Is the CCSD density matrix that of any state? Borylallene (H₂BCHCCH₂) with C1–C2 at 2.2 Å, (6e, 7o)

The model geometry is Cs, with these bond lengths in Å: C1–C2 1.29; C2–C3 1.31; B–C3 1.54; C1–H1, C1–H2 1.08; C3–H3 1.08; B–H4 1.17; B–H5 1.17. Angles: C1–C2–C3 180°, C2–C3–B 121°, H3–C3–B 120°, H4–B–C3 120°, H5–B–C3 120°, H1–C1–C2 122°. Dihedrals: H1–C1–C3–B −89°, C2–C3–B–H4 180°, H5–B–C3–C2 0°, H3–C3–B–H4 0°. From there C1–C2 is set to 2.2 Å, the pieces moving rigidly. H is the Coulomb Hamiltonian of 6 electrons in the 7 natural orbitals of a ¹A′ CASSCF/6-31G solution, with 11 inner orbitals (10 a′, 1 a″) kept full. This finite model is defined by its integrals in double precision, and its lower bounds say nothing about the continuum.

Orbitals (Cs labels; main atomic weights; outer means beyond the valence shells):
1 (a″): π(C2–C3); C3 2p 51%, C2 2p 43%
2 (a′): σ(C1–C2); C1 2p 33%, C2 2p 32%, C2 2s 25%
3 (a′): π(C1–C2); C1 2p 55%, C2 2p 42%
4 (a′): π*(C1–C2); C2 2p 52%, C1 2p 44%
5 (a′): σ*(C1–C2); C1 2p 41%, C2 2s 20%, C2 2p 20%
6 (a″): π*(C2–C3); C2 2p 57%, C3 2p 38%
7 (a″): partly outer

The determinant Φ with occupations |2220000⟩ lies at −140.7459 hartree. E is H's lowest singlet eigenvalue, in millihartree (mEh) from there, and −E will be called the correlation energy. Which positivity conditions do the CCSD moments break, and does that take the CCSD energy below E?

Energy bounds are rounded outwards (lower ones down, upper ones up), and the Hartree–Fock, MP2, CCSD and CCSD(T) energies towards E. The bounds' gaps, and the percentages that follow, come from the printed numbers.

⟨H⟩ is linear in the one- and two-electron density matrices (the moments), so its minimum under conditions that every state obeys is a lower bound, here certified in interval arithmetic. The minimizing moments are called the optimum. With annihilators a, occupations n = a†a and their total N, ⟨B†B⟩ ≥ 0 for any linear combination B of monomials aa (D), a†a† (Q) or a†a (G). For aaa (T1) or a†aa (T2), the three-electron terms cancel in ⟨B†B + BB†⟩ ≥ 0. The moments are spin-invariant, and obey the sum rules ⟨X(N − 6)⟩ = ⟨XS_z⟩ = 0 for X = 1 or a†a.

Full CI (254 ¹A′ functions) gives a state Ψ with the leading weights |2220000⟩ 0.652, |2202000⟩ 0.165, |2111100⟩ 0.062, |2020200⟩ 0.031, |0220020⟩ 0.027, |2002200⟩ 0.019. Ψ proves E ≤ −210.533 and is numerically exact, so a lower bound's gap to that is its own slack. MP2, CCSD (iterated from the CISD amplitudes) and CCSD(T) are floating-point values for the same H, on the restricted Hartree–Fock solution that Φ relaxes to. Its HOMO–LUMO gap is 0.34 hartree. In mEh from Φ, it lies at −34.029, MP2 at −104.735, CCSD at −194.538 and CCSD(T) at −222.879.

The CCSD moments are symmetrized matrix elements between its left (Λ) and right states. They obey the sum rules and give its energy, but since the two states differ, squares need not be positive. Like the optima, they are uncertified. In this selection, n with no arrow counts both spins, and S is an orbital's spin.
rounded mean of | Ψ | CCSD | DQG+T1+T2 | DQG
n₁ | 1.893 | 1.901 | 1.891 | 1.879
n₂ | 1.811 | 1.846 | 1.807 | 1.814
n₃ | 1.522 | 1.633 | 1.529 | 1.520
n₄ | 0.472 | 0.357 | 0.463 | 0.435
n₅ | 0.195 | 0.164 | 0.199 | 0.223
n₆ | 0.104 | 0.096 | 0.106 | 0.124
n₇ | 0.004 | 0.004 | 0.005 | 0.006
a†₄↑a†₄↓a₃↓a₃↑ | −0.373 | −0.327 | −0.369 | −0.358
a†₅↑a†₅↓a₂↓a₂↑ | −0.210 | −0.182 | −0.212 | −0.213
a†₆↑a†₆↓a₁↓a₁↑ | −0.193 | −0.189 | −0.192 | −0.216
S₄·S₅ | −0.048 | −0.066 | −0.049 | −0.054
S₂·S₃ | −0.048 | −0.066 | −0.049 | −0.058

An eigenvalue is the least value of a condition's mean square over B with coefficients of norm 1. For the CCSD moments:
condition | eigenvalue | its operator B
D | −0.019 | 0.66 a₄↓a₄↑ − 0.57 a₅↓a₅↑ + 0.27 a₄↓a₃↑ − 0.27 a₄↑a₃↓ + 0.26 a₃↓a₃↑ + …
Q | −0.018 | 0.63 a†₃↑a†₃↓ − 0.59 a†₂↑a†₂↓ + 0.27 a†₄↑a†₄↓ + 0.21 a†₂↑a†₅↓ − 0.21 a†₂↓a†₅↑ + …
G | −0.035 | 0.52 a†₂↑a₅↑ + 0.52 a†₂↓a₅↓ + 0.43 a†₃↑a₄↑ + 0.43 a†₃↓a₄↓ + 0.11 a†₄↑a₃↑ + …
T1 | −0.025 | 0.46 a₅↑a₃↓a₃↑ + 0.45 a₄↓a₃↑a₂↑ − 0.42 a₄↑a₃↓a₂↑ − 0.36 a₅↑a₂↓a₂↑ − 0.30 a₅↑a₄↑a₃↓ + …
T2 | −0.041 | 0.43 a†₃↓a₄↓a₂↑ + 0.37 a†₂↓a₅↓a₂↑ + 0.29 a†₂↓a₄↓a₃↑ − 0.26 n₂↑a₅↑ + 0.24 a†₃↑a₄↑a₂↑ + …

CCSD violates D, for example on orbitals 2 [σ(C1–C2)], 4 [π*(C1–C2)] and 5 [σ*(C1–C2)]. Take B₁ = a₂↓a₂↑, B₂ = a₄↓a₄↑ and B₃ = a₅↓a₅↑.
rounded mean of | Ψ | CCSD
B₁†B₁ = n₂↑n₂↓ | 0.866 | 0.878
B₂†B₂ = n₄↑n₄↓ | 0.197 | 0.133
B₃†B₃ = n₅↑n₅↓ | 0.058 | 0.036
B₁†B₂ = a†₂↑a†₂↓a₄↓a₄↑ | −0.024 | −0.024
B₁†B₃ = a†₂↑a†₂↓a₅↓a₅↑ | −0.210 | −0.182
B₂†B₃ = a†₄↑a†₄↓a₅↓a₅↑ | 0.029 | 0.043
For B = B₁ − B₂ + 4B₃, the last column gives ⟨B†B⟩ = 0.878 + 0.133 + 16×0.036 + 2×0.024 − 8×0.182 − 8×0.043 = −0.165, against 0.127 in Ψ.

CCSD violates Q, for example on orbitals 2 [σ(C1–C2)] and 5 [σ*(C1–C2)]. Take B₁ = a†₅↑a†₅↓ and B₂ = a†₂↑a†₂↓.
rounded mean of | Ψ | CCSD
B₁†B₁ = (1−n₅↑)(1−n₅↓) = 1 − n₅↑ − n₅↓ + n₅↑n₅↓ | 0.863 | 0.873
B₂†B₂ = (1−n₂↑)(1−n₂↓) = 1 − n₂↑ − n₂↓ + n₂↑n₂↓ | 0.055 | 0.031
B₁†B₂ = a₅↓a₅↑a†₂↑a†₂↓ = a†₂↑a†₂↓a₅↓a₅↑ | −0.210 | −0.182
In the last column the cross term's size exceeds the Cauchy–Schwarz limit √(0.873×0.031) = 0.165. For B = B₁ + 4B₂, ⟨B†B⟩ = 0.873 + 16×0.031 − 8×0.182 = −0.087, against 0.063 in Ψ.

CCSD violates G, for example on orbitals 2 [σ(C1–C2)], 3 [π(C1–C2)], 4 [π*(C1–C2)] and 5 [σ*(C1–C2)]. Take B₁ = a†₅↓a₃↓ and B₂ = a†₂↑a₄↑.
rounded mean of | Ψ | CCSD
B₁†B₁ = n₃↓(1−n₅↓) = n₃↓ − n₃↓n₅↓ | 0.708 | 0.760
B₂†B₂ = (1−n₂↑)n₄↑ = n₄↑ − n₂↑n₄↑ | 0.042 | 0.020
B₁†B₂ = a†₃↓a₅↓a†₂↑a₄↑ = a†₂↑a†₃↓a₅↓a₄↑ | 0.131 | 0.139
In the last column the cross term's size exceeds the Cauchy–Schwarz limit √(0.760×0.020) = 0.123. For B = B₁ − 5B₂, ⟨B†B⟩ = 0.760 + 25×0.020 − 10×0.139 = −0.130, against 0.448 in Ψ.

CCSD violates T1, for example on orbitals 2 [σ(C1–C2)], 3 [π(C1–C2)] and 4 [π*(C1–C2)]. Take B₁ = a₃↓a₃↑a₂↑ and B₂ = a₄↓a₃↑a₂↑ (braces are anticommutators).
rounded mean of | Ψ | CCSD
{B₁†, B₁} = n₂↑n₃↑n₃↓ + (1−n₂↑)(1−n₃↑)(1−n₃↓) = 1 − n₂↑ − n₃↑ − n₃↓ + n₂↑n₃↑ + n₂↑n₃↓ + n₃↑n₃↓ | 0.707 | 0.734
{B₂†, B₂} = n₂↑n₃↑n₄↓ + (1−n₂↑)(1−n₃↑)(1−n₄↓) | 0.003 | −0.002
{B₁†, B₂} = [n₂↑n₃↑ − (1−n₂↑)(1−n₃↑)]a†₃↓a₄↓ = −(1 − n₂↑ − n₃↑)a†₃↓a₄↓ | −0.008 | −0.053
The last column's −0.002 for B₂ is already impossible, and the cross term makes it worse. For B = B₁ + 8B₂, ⟨B†B + BB†⟩ = 0.734 − 64×0.002 − 16×0.053 = −0.242, against 0.771 in Ψ.

CCSD violates T2, for example on orbitals 3 [π(C1–C2)], 4 [π*(C1–C2)] and 5 [σ*(C1–C2)]. Take B₁ = a†₄↓a₅↑a₃↓ and B₂ = a†₅↓a₄↑a₃↓.
rounded mean of | Ψ | CCSD
{B₁†, B₁} = n₃↓(1−n₄↓)n₅↑ + (1−n₃↓)n₄↓(1−n₅↑) = n₄↓ − n₃↓n₄↓ + n₃↓n₅↑ − n₄↓n₅↑ | 0.214 | 0.167
{B₂†, B₂} = n₃↓n₄↑(1−n₅↓) + (1−n₃↓)(1−n₄↑)n₅↓ | 0.007 | 0.005
{B₁†, B₂} = −[n₃↓ + (1−n₃↓)]a†₅↑a†₅↓a₄↓a₄↑ = −a†₅↑a†₅↓a₄↓a₄↑ | −0.029 | −0.043
In the last column the cross term's size exceeds the Cauchy–Schwarz limit √(0.167×0.005) = 0.029. For B = B₁ + 3B₂, ⟨B†B + BB†⟩ = 0.167 + 9×0.005 − 6×0.043 = −0.046, against 0.103 in Ψ.

The lower bounds L are:
conditions | L | gap over −E | seconds
DQ | −848.439 | 303% | 0.1
DQG | −225.634 | 7.2% | 0.1
DQG+T1 | −215.743 | 2.5% | 0.3
DQG+T1+T2 | −211.841 | 0.62% | 2.0
Each comes with an identity ⟨H⟩ − L = a sum of squares, which holds for any moments that obey the sum rules. Split by condition, the certificates found give, in mEh:
certificate | moments | D | Q | G | T1 | T2 | rounding | ⟨H⟩ − L
DQ | Ψ | 426.372 | 211.534 | – | – | – | 0.000 | 637.906
DQ | CCSD | 427.648 | 226.253 | – | – | – | 0.000 | 653.901
DQG | Ψ | 1.749 | 2.903 | 10.449 | – | – | 0.000 | 15.101
DQG | CCSD | 2.559 | 4.240 | 24.297 | – | – | 0.000 | 31.096
DQG+T1 | Ψ | 0.507 | 0.427 | 2.222 | 2.053 | – | 0.001 | 5.210
DQG+T1 | CCSD | 0.903 | 0.724 | 14.638 | 4.940 | – | 0.000 | 21.205
DQG+T1+T2 | Ψ | 0.056 | 0.045 | 0.414 | 0.054 | 0.739 | 0.000 | 1.308
DQG+T1+T2 | CCSD | 1.143 | 0.828 | 6.321 | 0.486 | 8.525 | 0.000 | 17.303

CCSD is at least 15.995 mEh above E (about 7.6% of −E), although no state has its moments. DQG+T1 already shows that CCSD(T) is below E, and DQG+T1+T2 puts it at least 11.038 mEh below (about 5.2% of −E). MP2 is at least 105.798 mEh above E (about 50% of −E).